The anatomy of a DQG certificate for quartet CoSi, (13e, 10o)

The bond length is set to 2.10 Å. H is the Coulomb Hamiltonian of 13 electrons in the 10 natural orbitals of a ⁴A₁ CASSCF/cc-pVDZ solution, with 14 inner orbitals (8 a₁, 3 b₁, 3 b₂) kept full. This finite model is defined by its integrals in double precision, and its lower bounds say nothing about the continuum.

Orbitals (C2v labels; main atomic weights):
1 (a₂): Co 3dδ
2 (a₁): σ; Si 3s 80%, Co 3d 14%
3 (a₁): σ on Co; Co 3d 82%, Si 3s 12%
4 (a₁): σ; Si 3p 50%, Co 4s 41%
5 (b₁), 6 (b₂): π; Co 3d 64%, Si 3p 34%
7 (a₁): Co 3dδ
8 (b₁), 9 (b₂): π*; Si 3p 60%, Co 3d 35%
10 (a₁): σ*; Si 3p 45%, Co 4s 42%, non-valence 11%

The determinant Φ with occupations |2222211010⟩ and unpaired spins up lies at −1670.0954 hartree. E is H's lowest quartet eigenvalue, in millihartree (mEh) from there, and −E will be called the correlation energy. Which spin and symmetry blocks of the D, Q and G conditions carry the lower bound, and which squares hold its slack?

Energy bounds are rounded outwards (lower ones down, upper ones up). The gaps and percentages that follow come from the printed numbers, except the channels' shares in Φ and Ψ, which are rounded to add up to 100%.

⟨H⟩ is linear in the one- and two-electron density matrices (the moments), so its minimum under conditions that every state obeys is a lower bound, here certified in interval arithmetic. The minimizing moments are called the optimum. With annihilators a, occupations n = a†a and their total N, ⟨B†B⟩ ≥ 0 for any linear combination B of monomials aa (D), a†a† (Q) or a†a (G). For aaa (T1) or a†aa (T2), the three-electron terms cancel in ⟨B†B + BB†⟩ ≥ 0. T2′ is ⟨B†B + CC†⟩ ≥ 0, where C is of type a†aa and B adds single annihilators to it. The moments are averaged over the quartet (Φ's and Ψ's below, too), and obey the sum rules ⟨S²⟩ = 15/4 and ⟨X(N − 13)⟩ = 0 for X = 1 or a†a. So the 13 electrons form 45/2 singlet and 111/2 triplet pairs, and the 7 holes 6 and 15. The singlet operators are P(p,q) = (a_p↑a_q↓ + a_q↑a_p↓)/√2, P(p,p) = a_p↑a_p↓ and C(p,q) = (a†_p↑a_q↑ + a†_p↓a_q↓)/√2, and the triplets are represented by R(p,q) = a_p↑a_q↑ and M(p,q) = a†_p↑a_q↓. Each condition thus splits into a singlet and a triplet channel, which are matrices with a row for each operator.

Full CI (2,272 ⁴A₁ functions) gives a state Ψ with the leading weights |2222121100⟩ 0.294, |2222211010⟩ 0.294, |2222011210⟩ 0.076, |2222101120⟩ 0.076, |2222111110⟩ 0.071, |2221221001⟩ 0.032 and occupations 1.997, 1.996, 1.981, 1.762, 1.269, 1.269, 1.003, 0.732, 0.732, 0.258. With such a weight, Φ may lie well above the Hartree–Fock determinant, which would make relative gaps look smaller. Another quartet lies only about 5.5 mEh higher, so an optimum may resemble a mixture of states more than Ψ. Ψ proves E ≤ −183.5 and is numerically exact, so a lower bound's gap to that is its own slack. DQG gives E ≥ −249.2 in 0.6 s, a gap of 65.7 mEh, or 36% of the correlation energy.

The multipliers found write H − L = Σ w B†B, with L the bound and w ≥ 0 in mEh, up to the sum rules and the spin average. So in Φ the squares add up to −L = 249.2 mEh. These are the largest, with the leading terms of each normalized B (all such details are uncertified).
block | terms of B that annihilate Φ | its other terms | w | ⟨B†B⟩ in Φ | product
G singlet A₁ | 0.39 C(5,8) − 0.39 C(6,9) − 0.27 C(9,6) + … | −0.29 C(7,7) + 0.28 C(2,2) − 0.27 C(1,1) + 0.27 C(8,5) + 0.26 C(4,4) + … | 1586 | 0.080 | 127
G triplet A₁ | 0.38 M(5,5) + 0.29 M(5,8) + 0.28 M(2,3) + … | 0.38 M(6,6) − 0.29 M(6,9) − 0.22 M(9,9) − 0.18 M(8,5) + 0.18 M(9,6) + … | 66.1 | 0.15 | 9.92
Q singlet A₁ | 0.81 P†(2,2) − 0.39 P†(2,3) + 0.18 P†(2,4) + … | 0.12 P†(8,8) + 0.11 P†(10,10) | 378 | 0.026 | 9.83
G singlet B₁ | 0.39 C(1,9) + 0.37 C(7,8) − 0.33 C(3,8) + … | −0.26 C(7,5) + 0.26 C(6,1) + 0.17 C(8,7) + 0.12 C(9,1) − 0.11 C(8,3) + … | 90.9 | 0.10 | 9.09
That is 63% of the sum.

In Ψ they add up to the gap, and the bound would be exact if every B annihilated Ψ. These are the largest there.
block | terms of B that annihilate Φ | its other terms | w | ⟨B†B⟩ in Ψ | product
G triplet A₁ | 0.38 M(5,5) + 0.29 M(5,8) + 0.28 M(2,3) + … | 0.38 M(6,6) − 0.29 M(6,9) − 0.22 M(9,9) − 0.18 M(8,5) + 0.18 M(9,6) + … | 66.1 | 0.13 | 8.59
G singlet A₁ | 0.39 C(5,8) − 0.39 C(6,9) − 0.27 C(9,6) + … | −0.29 C(7,7) + 0.28 C(2,2) − 0.27 C(1,1) + 0.27 C(8,5) + 0.26 C(4,4) + … | 1586 | 0.0052 | 8.25
G singlet B₁ | 0.39 C(1,9) + 0.37 C(7,8) − 0.33 C(3,8) + … | −0.26 C(7,5) + 0.26 C(6,1) + 0.17 C(8,7) + 0.12 C(9,1) − 0.11 C(8,3) + … | 90.9 | 0.057 | 5.18
G singlet B₂ | 0.39 C(1,8) − 0.37 C(7,9) − 0.33 C(3,9) + … | −0.20 C(6,3) + 0.12 C(8,1) − 0.11 C(9,3) + 0.11 C(6,4) − 0.06 C(10,9) + … | 90.9 | 0.057 | 5.18
That is 41% of the sum.

Each channel's share of those two sums, over all its squares before rounding, and the bound without it:
channel | rows | in Φ | in Ψ | E ≥ without it | factor on the gap
D singlet | 55 | 2% | 1% | −249.9 | ×1.01
D triplet | 45 | < 1% | < 1% | −249.2 | ×1.00
Q singlet | 55 | 17% | 9% | −360.2 | ×2.69
Q triplet | 45 | 2% | 13% | −252.2 | ×1.05
G singlet | 100 | 72% | 58% | −2802 | ×39.9
G triplet | 100 | 7% | 19% | −255.2 | ×1.09

Without the G singlet, the optimum violates G, for example on orbitals 5, 6 [π] and 8, 9 [π*]. Take B₁ = a†₆↑a₉↑ and B₂ = a†₅↑a₈↑.
rounded mean of | Ψ | optimum
B₁†B₁ = (1−n₆↑)n₉↑ = n₉↑ − n₆↑n₉↑ | 0.192 | 0.128
B₂†B₂ = (1−n₅↑)n₈↑ = n₈↑ − n₅↑n₈↑ | 0.192 | 0.128
B₁†B₂ = a†₉↑a₆↑a†₅↑a₈↑ = −a†₅↑a†₉↑a₈↑a₆↑ | −0.076 | 0.312
In the last column the cross term's size exceeds the Cauchy–Schwarz limit √(0.128×0.128) = 0.128. For B = B₁ − B₂, ⟨B†B⟩ = 0.128 + 0.128 − 2×0.312 = −0.368, against 0.536 in Ψ.

Without the Q singlet, the optimum violates Q, for example on orbital 1 [Co 3dδ]. For B = a†₁↑a†₁↓, B†B = (1−n₁↑)(1−n₁↓) = 1 − n₁↑ − n₁↓ + n₁↑n₁↓ has the rounded mean 0.000 in Ψ, but −0.123 in that optimum.

Without the G triplet, the optimum violates G, for example on orbitals 5, 6 [π]. Take B₁ = a†₆↑a₆↓ and B₂ = a†₅↑a₅↓.
rounded mean of | Ψ | optimum
B₁†B₁ = (1−n₆↑)n₆↓ = n₆↓ − n₆↑n₆↓ | 0.264 | 0.045
B₂†B₂ = (1−n₅↑)n₅↓ = n₅↓ − n₅↑n₅↓ | 0.264 | 0.045
B₁†B₂ = a†₆↓a₆↑a†₅↑a₅↓ = a†₅↑a†₆↓a₆↑a₅↓ | 0.013 | −0.059
In the last column the cross term's size exceeds the Cauchy–Schwarz limit √(0.045×0.045) = 0.045. For B = B₁ + B₂, ⟨B†B⟩ = 0.045 + 0.045 − 2×0.059 = −0.028, against 0.554 in Ψ.

Without the Q triplet, the optimum violates Q, for example on orbitals 1 [Co 3dδ], 3 [σ on Co], 5, 6 [π] and 7 [Co 3dδ]. Take B₁ = a†₅↑a†₇↑, B₂ = a†₁↑a†₆↑ and B₃ = a†₃↑a†₅↑.
rounded mean of | Ψ | optimum
B₁†B₁ = (1−n₅↑)(1−n₇↑) = 1 − n₅↑ − n₇↑ + n₅↑n₇↑ | 0.209 | 0.072
B₂†B₂ = (1−n₁↑)(1−n₆↑) = 1 − n₁↑ − n₆↑ + n₁↑n₆↑ | 0.001 | 0.062
B₃†B₃ = (1−n₃↑)(1−n₅↑) = 1 − n₃↑ − n₅↑ + n₃↑n₅↑ | 0.005 | 0.024
B₁†B₂ = a₇↑a₅↑a†₁↑a†₆↑ = a†₁↑a†₆↑a₇↑a₅↑ | −0.005 | −0.027
B₁†B₃ = (1 − n₅↑)a†₃↑a₇↑ | 0.002 | 0.030
B₂†B₃ = a₆↑a₁↑a†₃↑a†₅↑ = a†₃↑a†₅↑a₆↑a₁↑ | 0.000 | 0.040
For B = B₁ + B₂ − B₃, the last column gives ⟨B†B⟩ = 0.072 + 0.062 + 0.024 − 2×0.027 − 2×0.030 − 2×0.040 = −0.036, against 0.201 in Ψ.

Dropping a single symmetry block of G gives these lower bounds, and factors on the gap.
symmetry | rows | singlet | triplet
A₁ | 34 | −2796 (×39.8) | −255.2 (×1.09)
A₂ | 18 | −261.5 (×1.19) | −249.2 (×1.00)
B₁ | 24 | −273.0 (×1.36) | −249.2 (×1.00)
B₂ | 24 | −273.0 (×1.36) | −249.2 (×1.00)

Adding three-index channels to DQG, one at a time:
added | rows | E ≥ | gap closed | seconds
T1 doublet | 330 | −241.1 | 12% | 1.2
T1 quartet | 120 | −249.2 | 0% | 0.7
T2′ doublet | 1010 | −212.5 | 56% | 9.5
T2′ quartet | 450 | −247.2 | 3.0% | 1.4
all four | 1910 | −211.4 | 58% | 13